Temple–Kato bounds from the top down for a linear rotor in an axial field

(a) A linear rotor has H = L² + V with V = (1/2) cos²θ + (1/2) cos³θ, in units of its rotational constant. E₀ < E₁ < … are its levels among functions of θ alone. Starting from a crude lower bound on E₂, enclose E₁ and then E₀.
(b) As in (a), with V = (1/2) cos²θ + 2 cos³θ.

Bounds are rounded outwards (lower ones down, upper ones up), and energy variances are rounded up. Gaps and percentages come from the rounded numbers as printed.

(a) Here ∇²ψ = ψ″ + ψ′ cot θ, with weight sin θ. With c = cos θ ∈ [−1, 1], V = c³/2 + c²/2.

Without V, level n is n(n + 1). Since
  V = c³/2 + c²/2 = (1/2)c²(c + 1) ≥ 0
min–max gives E₂ ≥ 6.

Write η for a state's mean energy and σ² for its variance. For χ = 1/12 + c − c²/12, (H − 2)χ = −c⁵/24 + 11c⁴/24 + 13c³/24 − 7c²/24. Averaging over the normalized measure, ⟨cⁿ⁺²⟩/⟨cⁿ⟩ = (n + 1)/(n + 3) and odd moments vanish, so ⟨c²⟩ = 1/3, ⟨c⁴⟩ = 1/5, ⟨c⁶⟩ = 1/7, ⟨c⁸⟩ = 1/9 and ⟨c¹⁰⟩ = 1/11. Then
  ‖χ‖² = ⟨c⁴/144 − c³/6 + 71c²/72 + c/6 + 1/144⟩ = 1/720 + 71/216 + 1/144 = 91/270
  (χ, (H − 2)χ) = ⟨c⁷/288 − 23c⁶/288 + 59c⁵/144 + 29c⁴/48 − 71c³/288 − 7c²/288⟩ = −23/2016 + 29/240 − 7/864 = 383/3780
  ‖(H − 2)χ‖² = ⟨c¹⁰/576 − 11c⁹/288 + 95c⁸/576 + 25c⁷/48 + 5c⁶/192 − 91c⁵/288 + 49c⁴/576⟩ = 1/6336 + 95/5184 + 5/1344 + 49/2880 = 1223/31185
so η₁ = 2 + (383/3780)/(91/270) = 2931/1274 and σ₁² = (1223/31185)/(91/270) − (383/1274)² < 0.026. As (H − E₁)(H − 6) ≥ 0, E₁ ≥ 2931/1274 − 0.026/(6 − 2931/1274) > 2.29359.

Now E₁ ≥ 9/4 serves in Temple's inequality for the lowest level. For ψ = 1 − c/6 − c²/12, Hψ = −c⁵/24 − c⁴/8 + 5c³/12 − c/3 + 1/6. With the same moments,
  ‖ψ‖² = ⟨c⁴/144 + c³/36 − 5c²/36 − c/3 + 1⟩ = 1/720 − 5/108 + 1 = 2063/2160
  (ψ, Hψ) = ⟨c⁷/288 + 5c⁶/288 − c⁵/18 − 7c⁴/36 + 4c³/9 + c²/24 − 13c/36 + 1/6⟩ = 5/2016 − 7/180 + 1/72 + 1/6 = 1453/10080
  ‖Hψ‖² = ⟨c¹⁰/576 + c⁹/96 − 11c⁸/576 − 5c⁷/48 + 29c⁶/144 + 5c⁵/72 − 23c⁴/72 + 5c³/36 + c²/9 − c/9 + 1/36⟩ = 1/6336 − 11/5184 + 29/1008 − 23/360 + 1/27 + 1/36 = 13837/498960
so η = (1453/10080)/(2063/2160) = 4359/28882 and σ² = (13837/498960)/(2063/2160) − (4359/28882)² < 0.00626. Thus E₀ ≥ 4359/28882 − 0.00626/(9/4 − 4359/28882) > 0.14794.

Since E₀ ≤ 4359/28882, also (H − 4359/28882)(H − E₁) ≥ 0, and χ gives Kato's E₁ ≤ 2931/1274 + 0.026/(2931/1274 − 4359/28882) < 2.31273.

So 0.14794 ≤ E₀ ≤ 0.15093, a gap of 2.0% of the zero-point energy. Numerically (uncertified) E₀ ≈ 0.149575. On the same scale the lower bound misses it by 1.1%, and the upper by 0.91%. The interval 2.29359 ≤ E₁ ≤ 2.31273, around the numerical 2.298608, is 0.89% of the numerical spacing.

(b) With c = cos θ ∈ [−1, 1], V = 2c³ + c²/2.

Without V, level n is n(n + 1). Since
  V + 3/2 = 2c³ + c²/2 + 3/2 = (c + 1)[2(c − 3/8)² + 39/32] ≥ 0
min–max gives E₂ ≥ 6 − 3/2 = 9/2.

For χ = 1/3 + c − c²/2, (H − 2)χ = −c⁵ + 7c⁴/4 + 7c³/6 − 11c²/6 + 1/3. Averaging over the normalized measure, ⟨cⁿ⁺²⟩/⟨cⁿ⟩ = (n + 1)/(n + 3) and odd moments vanish, so ⟨c²⟩ = 1/3, ⟨c⁴⟩ = 1/5, ⟨c⁶⟩ = 1/7, ⟨c⁸⟩ = 1/9 and ⟨c¹⁰⟩ = 1/11. Then
  ‖χ‖² = ⟨c⁴/4 − c³ + 2c²/3 + 2c/3 + 1/9⟩ = 1/20 + 2/9 + 1/9 = 23/60
  (χ, (H − 2)χ) = ⟨c⁷/2 − 15c⁶/8 + 5c⁵/6 + 8c⁴/3 − 13c³/9 − 7c²/9 + c/3 + 1/9⟩ = −15/56 + 8/15 − 7/27 + 1/9 = 887/7560
  ‖(H − 2)χ‖² = ⟨c¹⁰ − 7c⁹/2 + 35c⁸/48 + 31c⁷/4 − 91c⁶/18 − 89c⁵/18 + 163c⁴/36 + 7c³/9 − 11c²/9 + 1/9⟩ = 1/11 + 35/432 − 13/18 + 163/180 − 11/27 + 1/9 = 467/7920
so η₁ = 2 + (887/7560)/(23/60) = 6683/2898 and σ₁² = (467/7920)/(23/60) − (887/2898)² < 0.0602. As (H − E₁)(H − 9/2) ≥ 0, E₁ ≥ 6683/2898 − 0.0602/(9/2 − 6683/2898) > 2.278.

Now E₁ ≥ 9/4 serves in Temple's inequality for the lowest level. For ψ = 1 − c/2, Hψ = −c⁴ + 7c³/4 + c²/2 − c. With the same moments,
  ‖ψ‖² = ⟨c²/4 − c + 1⟩ = 1/12 + 1 = 13/12
  (ψ, Hψ) = ⟨c⁵/2 − 15c⁴/8 + 3c³/2 + c² − c⟩ = −3/8 + 1/3 = −1/24
  ‖Hψ‖² = ⟨c⁸ − 7c⁷/2 + 33c⁶/16 + 15c⁵/4 − 13c⁴/4 − c³ + c²⟩ = 1/9 + 33/112 − 13/20 + 1/3 = 449/5040
so η = (−1/24)/(13/12) = −1/26 and σ² = (449/5040)/(13/12) − (1/26)² < 0.0808. Thus E₀ ≥ −1/26 − 0.0808/(9/4 + 1/26) > −0.074.

Since E₀ ≤ −1/26, also (H + 1/26)(H − E₁) ≥ 0, and χ gives Kato's E₁ ≤ 6683/2898 + 0.0602/(6683/2898 + 1/26) < 2.332.

So −0.074 ≤ E₀ ≤ −0.038, a gap of 2.5% of the zero-point energy (1.45). Numerically (uncertified) E₀ ≈ −0.0467. On the same scale the lower bound misses it by 1.9%, and the upper by 0.60%. The interval 2.278 ≤ E₁ ≤ 2.332, around the numerical 2.3019, is 2.3% of the numerical spacing.